The ground-state spin of Cr₁₂ as a closed ladder of 6 rungs with crossed diagonals

All 12 sites are Cr³⁺ (s = 3/2). H = Σ J Sᵢ·Sⱼ over 30 bonds (model values, cm⁻¹):
J = 20 on the path 1–2–…–6, the path 7–8–…–12, 1–6, 1–7, 2–8, 3–9, 4–10, 5–11, 6–12, 7–12
J = 8 on 1–8, 1–12, 2–7, 2–9, 3–8, 3–10, 4–9, 4–11, 5–10, 5–12, 6–7, 6–11
Without diagonalizing, which total spin from 0 to 18 has the least energy E(S)? M is the total Sᶻ.

Bounds, including those in the coupled state's steps, are rounded outwards (lower ones down, upper ones up). Differences and the percentage come from the printed bounds.

Lieb–Mattis fails on the loop 1–2–7–1, with its 3 antiferromagnetic bonds. A best collinear state turns 2, 4, 6, 7, 9, 11 down and frustrates 12 bonds, for an energy −1026 + 2×216 = −594 and |M| = 0.

S(A) sums the spins on the sites A, and a ⊗ b → c gives the sizes of two spins and of their sum. In a coupled state Sᵢ acts as gᵢS(A) (projection theorem), with g = 1 at first. Joining A to B adds the energy K times the product S(A)·S(B), where K = Σ J gᵢgⱼ over the bonds between them:
  Align S(1,5,12) to 9/2: g = 1/3, inner bonds 2×8×2.25 = 36.
  Align S(4,9,11) to 9/2: g = 1/3, inner bonds 2×8×2.25 = 36.
  S(4,9,11) with S₁₀, 9/2 ⊗ 3/2 → 3: product (12 − 24.75 − 3.75)/2 = −8.25, K = 3×20×(1/3) = 20, energy −165; g scales by (24.75 − 8.25)/12 = 11/8 and −3/8.
  S₂ with S(4,9,10,11), 3/2 ⊗ 3 → 9/2: product (24.75 − 3.75 − 12)/2 = 4.5, K = 8×(11/24) = 11/3, energy 16.5; g scales by (3.75 + 4.5)/24.75 = 1/3 and 2/3.
  S(2,4,9,10,11) with S₃, 9/2 ⊗ 3/2 → 3: product (12 − 24.75 − 3.75)/2 = −8.25, K = 20×(1/3) + 2×20×(11/36) + 8×(−1/4) = 152/9, energy −418/3; g scales by (24.75 − 8.25)/12 = 11/8 and −3/8.
  S(2,3,4,9,10,11) with S₇, 3 ⊗ 3/2 → 9/2: product (24.75 − 12 − 3.75)/2 = 4.5, K = 8×(11/24) = 11/3, energy 16.5; g scales by (12 + 4.5)/24.75 = 2/3 and 1/3.
  S(2,3,4,7,9,10,11) with S₈, 9/2 ⊗ 3/2 → 3: product (12 − 24.75 − 3.75)/2 = −8.25, K = 20×(11/36) + 8×(−1/4) + 20×(1/3) + 20×(121/432) = 1769/108, energy < −135.13; g scales by (24.75 − 8.25)/12 = 11/8 and −3/8.
  S(1,5,12) with S₆, 9/2 ⊗ 3/2 → 3: product (12 − 24.75 − 3.75)/2 = −8.25, K = 3×20×(1/3) = 20, energy −165; g scales by (24.75 − 8.25)/12 = 11/8 and −3/8.
  S(1,5,6,12) with S(2,3,4,7…11), 3 ⊗ 3 → 0: product (0 − 12 − 12)/2 = −12, K > 17.7842, energy < −213.41.
So min E ≤ 2×36 − 2×165 + 2×16.5 − 418/3 − 135.13 − 213.41 < −712.87, with S = 0. A matrix-product state certifies E(0) ≤ −754.28. Any sector with a lower bound above that is out.

Split H − 60M into solvable pieces and their symmetry images, whose minima add up to a lower bound. M′ is a piece's own M:
  10 S₁·S₂ − 10M′ is least at 3/2 ⊗ 3/2 → 0: 10×(−3.75) − 10×0 = −37.5 [12 images]
  4 S(1,2,7,8)² − 16M′ is least at spin 1: 4×2 − 16×1 = −8 [6 images]
  2 S(1,8)·S(2,7) − 4M′ is least at 3 ⊗ 3 → 1: 2×(−11) − 4×1 = −26 [6 images]
Bonds in several pieces get their full J: 10 + 8 + 2 = 20 on 1–2; 2×8 + 2×2 = 20 on 1–7 (and bonds equivalent by symmetry). The pieces' fields total 2×16 + 2×10 + 2×4 = 60 on every site. Subtract the squares' s(s+1) terms, 360. The sum is −12×37.5 − 6×8 − 6×26 − 360 = −1014, so at M = S, E(S) ≥ −1014 + 60S. That reaches −754.28 at S ≈ 4.33, and excludes S ≥ 5.

A moment bound minimizes ⟨H⟩ requiring only ⟨O†O⟩ ≥ 0 for spin polynomials O of a given degree (at degree 3, scalars and vectors on connected sites), and that S² acts as S(S+1) in the moments used. Optimality adds two facts about a sector's lowest state: ⟨[H, Sᵢ·Sⱼ×Sₖ]⟩ = 0, and ⟨[O, [H, O]]⟩ ≥ 0 for O = Σ c Sᵢ·Sⱼ. Certified bounds on E(S) (costs are for S = 0), with a dash where one wasn't run:
S | multiplets | degree 1 (7 moments, <0.1 s) ≥ | degree 2 (135, <0.1 s) ≥ | + optimality (135, 0.2 s) ≥ | + degree 3 (1261, 3 s) ≥ | trial ≤
0 | 52,844 | −990.01 | −759.92 | −758.66 | −754.80 | −754.28
1 | 149,226 | −980.01 | −749.76 | −748.30 | −744.28 | −743.32
2 | 220,286 | −960.01 | −728.93 | – | – | –
3 | 256,816 | −930.01 | −697.53 | – | – | –
4 | 258,192 | −890.01 | −655.49 | – | – | –
The spins not listed are already excluded.

Degree 1 removes none; degree 2 removes S = 1 to 4. E(0) is enclosed to 0.52 cm⁻¹ (0.069% of 754.28). So the ground state has S = 0, as the collinear state suggests. The lowest level of another spin lies between −744.28 + 754.28 = 10 and −743.32 + 754.8 = 11.48 cm⁻¹ higher.

Uncertified, symmetrized ⟨Sᵢ·Sⱼ⟩ at S = 0 in the last relaxation (trial state in brackets), for one bond of each symmetry class: −2.68 (−2.68) on 1–2, −2.51 (−2.51) on 1–7, 1.97 (1.98) on 1–8.